The Lipkin–Meshkov–Glick model with 100 fermions: bounds from sums of squares

100 fermions occupy two 100-fold levels a distance 12 apart, in the multiplet of largest quasi-spin. They have the pair-scattering term −(S₊² + S₋²)/2, an exchange term 0.5 (S_x² + S_y²) and a one-body mixing −5 S_x. On the 101 states of S = 50, with [S_x, S_y] = iS_z,
H = −0.5 S_x² + 1.5 S_y² − 5 S_x + 12 S_z.
Bound the lowest eigenvalue E.

Bounds are rounded outwards (lower ones down, upper ones up). Gaps and percentages come from the printed numbers, unless stated otherwise.

A coherent state along the unit vector n has ⟨S_x²⟩ = 2475 n_x² + 25, so ⟨H⟩ = −1237.5 n_x² + 3712.5 n_y² − 250 n_x + 600 n_z + 25. At n = (√0.9516, 0, −0.22), E ≤ −1528.4. At the unrounded minimum the curvatures of ⟨H⟩/S are 52.24 and 203.1, so harmonic fluctuations would lower its −1528.48 by (√203.1 − √52.24)²/4, to −1540.81 (uncertified). With m the projection on the unrounded best n, the states m = 49 and 48 lie 128 and 253 above m = 50, and |⟨50|H|48⟩| ≈ 53.6. Mixing m ≥ 48 gives E ≤ −1539.37, m ≥ 46 gives E ≤ −1540.83, m ≥ 42 gives E ≤ −1541.06 and m ≥ 34 gives E ≤ −1541.07.

Berezin–Lieb. H is an integral over coherent-state projectors, which resolve the identity, of a function found by S_x → 51 n_x and S_x² → 51·51.5 n_x² − 25.5. So E is at least that function's minimum on the sphere. The function is −1313.25 n_x² + 3939.75 n_y² − 255 n_x + 612 n_z − 25.5. Adding 1444.575 (n² − 1) and completing squares, E ≥ −25.5 − 1444.575 − 127.5²/131.325 − 306²/1444.575 ≥ −1658.7.

Real squares. Adding 0.55 times the Casimir S_x² + S_y² + S_z² = 2550 gives H + 1402.5 = 0.05 S_x² + 2.05 S_y² + 0.55 S_z² − 5 S_x + 12 S_z. Completing each square, E ≥ −1402.5 − 2.5²/0.05 − 6²/0.55 ≥ −1593.0. Equality would need the sharp values S_x = 50, S_y = 0 and S_z ≈ −10.9, against ΔS_y ΔS_z ≥ |⟨S_x⟩|/2 = 25.

Complex squares are positive too, and bring in the commutators:
A = 0.0406 S_x − 0.019 iS_y − 1.976, A†A = 0.00164836 S_x² + 0.000361 S_y² − 0.1604512 S_x + 0.0007714 S_z + 3.904576,
B = 0.5406 S_z − 1.048 iS_y + 5.9905, B†B = 1.098304 S_y² + 0.29224836 S_z² − 0.5665488 S_x + 6.4769286 S_z + 35.88609025.
With 0.5406 times the Casimir,
H + 1378.53 = 0.0406 S_x² + 2.0406 S_y² + 0.5406 S_z² − 5 S_x + 12 S_z = A†A/0.0406 + B†B/0.5406 + r S_y² − 1.976²/0.0406 − 5.9905²/0.5406,
where r = 2.0406 − 0.019²/0.0406 − 1.048²/0.5406 ≈ 6.9×10⁻⁵ > 0. So E ≥ −1378.53 − 1.976²/0.0406 − 5.9905²/0.5406 ≥ −1541.084.

Diagonalization gives E ≤ −1541.0705, which is about 12.6 below the best coherent state's −1528.48. Gaps are shares of that 12.6. The harmonic estimate is too high by 2.1%. The best sums of squares of polynomials of degree d in the spin give these bounds, beside the (uncertified) moments of their dual solutions. Each row has its own certificate, which isn't printed, so d = 1 can beat the rounded squares above.
d | operators | E ≥ | gap | ⟨S_x²⟩ | ⟨S_y²⟩ | ⟨S_z²⟩ | ⟨S_x⟩ | ⟨S_z⟩ | time
1 | 4 | −1541.0826 | 0.096% | 2367.51 | 12.54 | 169.95 | 48.63 | −11.08 | 30 ms
2 | 9 | −1541.0706 | 0.00079% | 2367.55 | 12.55 | 169.91 | 48.63 | −11.08 | 60 ms
exact | – | −1541.0706 | – | 2367.55 | 12.55 | 169.91 | 48.63 | −11.08 | –

For other spins, with the linear terms multiplied by S/50, the energy, that scale and each method's gap are below. The row S = 50 uses the figures above, and the others unrounded ones.
S | E ≤ | scale | Berezin–Lieb | real squares | d = 1 | d = 2
25/2 | −91.8 | 3.26 | 928% | 394% | 0.10% | ≤0.01%
25 | −379.2 | 6.37 | 933% | 406% | 0.15% | ≤0.01%
50 | −1541.0 | 12.6 | 934% | 412% | 0.096% | 0.00079%
100 | −6212.7 | 25.0 | 935% | 415% | 0.053% | ≤0.01%